Sturmian bounds for HeH₅⁶⁺ as an uneven chain

Nuclei 1–6, of charges 1, 1, 1, 1, 2, 1, are fixed on the z axis at 0, 0.8, 1.6, 2.4, 3.6 and 4.8. An electron in ℝ³, at distances r₁, …, r₆ from them, has H = −½Δ − 1/r₁ − 1/r₂ − 1/r₃ − 1/r₄ − 2/r₅ − 1/r₆ in atomic units. We enclose its ground energy E.

Bounds are rounded outwards (lower ones down, upper ones up), and the ratios Mv/v up for E's lower bound and down for its upper one. Gaps and percentages of −E come from the printed bounds.

The point group is C∞v, and no two sites are equivalent. The table gives the distances Rᵢⱼ, the potential of the other charges Zⱼ, and ⟨H⟩ (rounded up) in each nucleus's own 1s orbital. Distances, overlaps and matrices are shown rounded, but used unrounded.
site | to 1 | to 2 | to 3 | to 4 | to 5 | to 6 | Σ Zⱼ/Rᵢⱼ | 1s energy
1 | 0 | 0.8 | 1.6 | 2.4 | 3.6 | 4.8 | 3.06 | −3.02
2 | 0.8 | 0 | 0.8 | 1.6 | 2.8 | 4 | 4.09 | −3.60
3 | 1.6 | 0.8 | 0 | 0.8 | 2 | 3.2 | 4.44 | −3.90
4 | 2.4 | 1.6 | 0.8 | 0 | 1.2 | 2.4 | 4.38 | −3.99
5 | 3.6 | 2.8 | 2 | 1.2 | 0 | 1.2 | 2.80 | −4.75
6 | 4.8 | 4 | 3.2 | 2.4 | 1.2 | 0 | 2.85 | −3.00
Site 5 gives E ≤ −4.75, and merging all 7 units of charge gives E ≥ −24.5.

In the inner product of −½Δ + k²/2, k/rᵢ = Σₙ Pᵢₙ/n, where Pᵢₙ projects on the n² Sturmians of shell n about site i (hydrogen orbitals, all with exponent k). So H ≥ −k²/2 exactly when K = Σ ZᵢPᵢₙ/n is at most k (Birman–Schwinger). Past shell N, replacing 1/n by 1/(N+1) raises K and gives a lower bound on E, while replacing it by 0 gives an upper bound. As Σₙ Pᵢₙ = 1, either leaves a finite matrix.

For N = 1, K ≤ 3.5 + ½Σ ZᵢPᵢ₁, and that sum's nonzero eigenvalues are those of Mᵢⱼ = S(Rᵢⱼ)Zⱼ, with the overlap S(R) = (1+kR)e^(−kR). For a positive v, the top one lies between the least and greatest (Mv)ᵢ/vᵢ (Collatz–Wielandt). At k = 4.6, S(0.8) = 0.118, S(1.2) = 0.026, S(1.6) = 0.0053, S(2) = 0.0010 and the rest are under 0.0005. Here are M and a v:
M | 1 | 2 | 3 | 4 | 5 | 6 | v | Mv/v
1 | 1 | 0.118 | 0.005 | <0.001 | <0.001 | <0.001 | 1 | 1.124
2 | 0.118 | 1 | 0.118 | 0.005 | <0.001 | <0.001 | 1 | 1.242
3 | 0.005 | 0.118 | 1 | 0.118 | 0.002 | <0.001 | 1 | 1.244
4 | <0.001 | 0.005 | 0.118 | 1 | 0.052 | <0.001 | 1 | 1.176
5 | <0.001 | <0.001 | 0.001 | 0.026 | 2 | 0.026 | 1 | 2.054
6 | <0.001 | <0.001 | <0.001 | <0.001 | 0.052 | 1 | 1 | 1.053
So K ≤ 3.5 + 2.054/2 ≤ 4.6, and E ≥ −10.58.
For the upper bound, K ≥ Σ ZᵢPᵢ₁. At k = 2.25, S(0.8) = 0.463, S(1.2) = 0.249, S(1.6) = 0.126, S(2) = 0.061, S(2.4) = 0.029, S(2.8) = 0.013, S(3.2) = 0.0061, S(3.6) = 0.0028, S(4) = 0.0012 and the rest are under 0.0005. Here are M and a v:
M | 1 | 2 | 3 | 4 | 5 | 6 | v | Mv/v
1 | 1 | 0.463 | 0.126 | 0.029 | 0.006 | <0.001 | 2 | 2.457
2 | 0.463 | 1 | 0.463 | 0.126 | 0.027 | 0.001 | 4 | 2.272
3 | 0.126 | 0.463 | 1 | 0.463 | 0.122 | 0.006 | 6 | 2.257
4 | 0.029 | 0.126 | 0.463 | 1 | 0.497 | 0.029 | 8 | 2.305
5 | 0.003 | 0.013 | 0.061 | 0.249 | 2 | 0.249 | 14 | 2.261
6 | <0.001 | 0.001 | 0.006 | 0.029 | 0.497 | 1 | 5 | 2.447
So K reaches 2.257 ≥ 2.25, and E ≤ −2.53125.

More shells, with k tuned, give these bounds in interval arithmetic. Only functions invariant under C∞v are needed, as the ground state is positive.
N | functions | tail 7/(N+1) | lower | upper | gap/(−E) | time
1 | 6 | 7/2 | −10.2 | −2.5 | 157% | 50 ms
2 | 18 | 7/3 | −6.86 | −3.27 | 73% | 30 ms
3 | 36 | 7/4 | −5.75 | −3.93 | 37% | 40 ms
4 | 60 | 7/5 | −5.31 | −4.33 | 20% | 40 ms
6 | 126 | 1 | −5.04 | −4.71 | 6.7% | 60 ms
8 | 216 | 7/9 | −4.98 | −4.84 | 2.8% | 0.1 s
12 | 468 | 7/13 | −4.940 | −4.901 | 0.79% | 0.2 s
16 | 816 | 7/17 | −4.932 | −4.914 | 0.37% | 0.9 s
20 | 1260 | 1/3 | −4.9290 | −4.9193 | 0.20% | 2.7 s
From N = 12 to 20 the gap falls like N^−2.7. The upper bound passes site 5's −4.75 by N = 8. An uncertified Ritz calculation in 303 Gaussians gives −4.9253.

A cut only misprices the weight beyond it. Here, uncertified, are the N = 20 trial state's weights ⟨Pᵢₙ⟩ in percent, the Gaussians' ⟨1/rᵢ⟩ = −∂E/∂Zᵢ, and the same derivative of the N = 2 lower bound.
site | n=1 | 2 | 3 | 4 | 5 | 6 | 7 | 8 | n>8 | ⟨1/rᵢ⟩ | at N=2
1 | 0.3 | 1.6 | 4.5 | 8.8 | 13.6 | 17.1 | 16.5 | 11.5 | 26.1 | 0.348 | 1.17
2 | 2.9 | 6.2 | 11.6 | 16.1 | 19.0 | 16.2 | 9.2 | 4.9 | 13.9 | 0.499 | 1.17
3 | 11.3 | 14.9 | 20.6 | 20.2 | 14.9 | 5.8 | 3.7 | 2.0 | 6.6 | 0.765 | 1.18
4 | 25.7 | 27.7 | 27.7 | 8.8 | 4.7 | 1.3 | 1.1 | 0.6 | 2.4 | 1.12 | 1.26
5 | 63.1 | 18.2 | 9.3 | 5.0 | 2.5 | 0.8 | 0.4 | 0.2 | 0.5 | 1.67 | 3.47
6 | 3.2 | 14.7 | 30.0 | 24.7 | 11.1 | 5.7 | 3.9 | 2.0 | 4.7 | 0.669 | 1.25
So ⟨−½Δ⟩ ≈ −4.925 + 0.348 + 0.499 + 0.765 + 1.12 + 2×1.67 + 0.669 ≈ 1.8. Cutting only some sites from 16 shells to 2 drops the lower bound from −4.932 to −5.372 for {1} (8.9% of −E), −5.280 for {2} (7.1%), −5.146 for {3} (4.4%), −5.112 for {6} (3.7%), −5.054 for {5} (2.5%) and −5.003 for {4} (1.4%).

Changing the charge of {3}, at N = 16:
charge | E
0.25 | [−4.461, −4.439]
0.5 | [−4.605, −4.583]
0.75 | [−4.759, −4.738]
1 | [−4.932, −4.914]
1.25 | [−5.152, −5.137]
1.5 | [−5.462, −5.450]
E is concave in it, with slope −⟨1/r₃⟩. So the chords from 1 to 0.75 and 1.25 prove 0.62 ≤ ⟨1/r₃⟩ ≤ 0.952.